Gap of a frustration-free condensate with 4 modes

N bosons with annihilators a, b, c, d have the Hamiltonian H/N, where H = 2B₁†B₁ + 2B₂†B₂ + B₃†B₃ and
B₁ = ac − b²
B₂ = ad − bc
B₃ = bd − c²
Bound the least nonzero level Δ as N → ∞.

All bounds are rounded outwards (lower ones down, upper ones up).

H is a sum of positive terms hᵢⱼ, one for each pair of particles. On monomials in the creation operators it acts by differentiation, and is an integer matrix. It conserves n(b) + 2n(c) + 3n(d). Two particles: H = [[2,−4], [−2,4]] on ac,b²; H = [[2,−2], [−2,2]] on ad,bc; H = [[1,−2], [−1,2]] on bd,c²; and H = 0 on any other pair. So a pair term has norm 6.

Upper bounds. A condensate φ on which every B vanishes has zero energy. Move one boson to an eigenvector of the weighted sum of ∇B∇Bᵀ/|φ|². That state is an eigenstate of H/N up to an error of order 1/√N, so each nonzero eigenvalue x is at least Δ. A search for condensates with low x gave these examples. By amplitudes a:b:c:d,
1:0:0:0 has [[0,0,0,0], [0,0,0,0], [0,0,2,0], [0,0,0,2]], x²(x − 2)² = 0, so Δ ≤ 2.
0:0:0:1 has [[2,0,0,0], [0,1,0,0], [0,0,0,0], [0,0,0,0]], x²(x − 1)(x − 2) = 0, so Δ ≤ 1.
1:3:9:27 has [[1620,−594,−144,54], [−594,963,−444,63], [−144,−444,344,−60], [54,63,−60,11]]/820, x²(84050x² − 301145x + 237452) = 0, so Δ ≤ 1.172.
1:1:1:1 has [[4,−6,0,2], [−6,11,−4,−1], [0,−4,8,−4], [2,−1,−4,3]]/4, x²(2x − 5)(x − 4) = 0, so Δ ≤ 5/2.
1:2:4:8 has [[160,−96,−24,16], [−96,128,−56,8], [−24,−56,74,−20], [16,8,−20,6]]/85, x²(7225x² − 31280x + 30316) = 0, so Δ ≤ 1.465.

Lower bounds. H² sums products of pair terms that coincide (≥ 0), share one particle (T) or are disjoint (R ≥ 0). If T + tR ≥ κH for n particles and some fixed t, averaging over the n-subsets of N particles gives T + tR(n − 3)/(N − 3) ≥ κH(N − 2)/(n − 2). For large N the left side is at most H², so Δ ≥ κ/(n − 2). For n = 3, κ is the least generalized eigenvalue away from the zero mode. On the classes of connected states on which H acts:
a²c,ab²: H = [[4,−4], [−4,4]], T = [[8,−8], [−8,8]], κ = 2
a²d,abc,b³: H = [[4,−2,0], [−4,4,−12], [0,−2,12]], T = [[8,−8,24], [−16,28,−120], [8,−20,96]], κ² − 10κ + 12 = 0, κ = 5 − √13
abd,ac²,b²c: H = [[3,−2,−4], [−1,6,−4], [−2,−4,8]], T = [[8,4,−20], [2,24,−28], [−10,−28,48]], 2κ² − 16κ + 23 = 0, κ = (8 − 3√2)/2
acd,b²d,bc²: H = [[4,−4,−4], [−2,6,−2], [−2,−2,6]], T = [[12,−8,−16], [−4,18,−10], [−8,−10,26]], 2κ² − 14κ + 23 = 0, κ = (7 − √3)/2
ad²,bcd,c³: H = [[4,−2,0], [−4,3,−6], [0,−1,6]], T = [[8,−6,12], [−12,12,−36], [4,−6,24]], κ² − 6κ + 6 = 0, κ = 3 − √3
bd²,c²d: H = [[2,−2], [−2,2]], T = [[2,−2], [−2,2]], κ = 1
So Δ ≥ 1.

Lower bounds on Δ as n grows. Knabe's version uses only the n-particle gap ε and the pair term's norm, and the other columns are κ/(n − 2):
n | largest matrix | gap ε of H ≥ | Knabe (ε − 6)/(n − 2) | t = 0 | t = 1 | t = 100 | seconds
3 | 3 | 4 | none | 1 | 1 | 1 | 0.05
4 | 5 | 5 | none | 1 | 1 | 1 | 0.08
5 | 6 | 6 | none | 1 | 1 | 1 | 0.09
7 | 10 | 8 | 2/5 | 1 | 1 | 1 | 0.1
10 | 18 | 11 | 5/8 | 1 | 1 | 1 | 0.3
15 | 36 | 16 | 10/13 | 1 | 1 | 1 | 0.8
25 | 91 | 26 | 20/23 | 1 | 1 | 1 | 7

So Δ = 1 exactly. A worst state (uncertified) at n = 25, t = 100 has mean composition ≈0:4:<1:96%, against 0:0:0:100% for the best condensate above.